A Delsarte–Yudin test of the axes through a regular simplex with 5 vertices as a ground state of 1/(r² + 2) on ℝP³

N = 5 undirected axes in ℝ⁴ act as classical particles. Two at an angle θ have the distance r = sin θ. (As unit quaternions they are orientations of a rigid body, and θ is half the rotation angle.) The energy E sums 1/(r² + 2) over all 10 pairs, and E₀ is its minimum. The candidate is the axes through the vectors in ℝ⁵ with 1 entry 4 and 4 entries −1, normalized, in the hyperplane of zero sum.

Bounds are rounded outwards (lower ones down, upper ones up).

Each has squared length 20. Moving j of the positive entries, in C(1, j) C(4, j) ways, lowers the dot product by 25j, so the inner product of the unit vectors is 1 − (5/4)j. For axes these inner products are squared.

With t = cos²θ, a pair has f(t) = 1/(3 − t). The zonal polynomials of ℝP³ are P₁ = (4t − 1)/3, P₂ = (16t² − 12t + 1)/5, P₃ = (64t³ − 80t² + 24t − 1)/7, … Decimals are calculated from unrounded values, and then rounded.
t | partners n | f | P₁ | P₂ | P₃
1/16 | 4 | 16/47 | −1/4 | 1/16 | 13/448
So E/N = ½ Σ n f = 32/47. The candidate's structure factors S_k = 1 + Σ n P_k are S₁ = 0, S₂ = 5/4, S₃ = 125/112, so it's a 1-design. Any configuration's S_k are sums of squares, and for h = Σ c_k P_k,
2E/N = 5c₀ − h(1) + Σ n (f − h) + Σ_(k≥1) c_k S_k.
A bound needs h ≤ f and c₁, c₂, … ≥ 0.

Equality needs h to touch f at the candidate's value of t, tangentially. That takes degree 1, which the design's strength covers. At t = 1/16, f = 16/47 and f′ = 256/2209, so the tangent is h = 800/2209 + (192/2209) P₁. The slack f − h = (256/2209)(t − 1/16)²/(3 − t) is nonnegative on [0, 1).

Hence E₀/N ≥ (5c₀ − h(1))/2 = (5 × 800/2209 − 992/2209)/2. Both slack sums vanish exactly on the candidate, so it is a ground state, and 0.6808510 ≤ E₀/N ≤ 0.6808511. Newton's products have no negative coefficient on P₁, P₂, …, so the proof works for every f with nonnegative derivatives: the candidate is universally optimal in Cohn and Kumar's sense.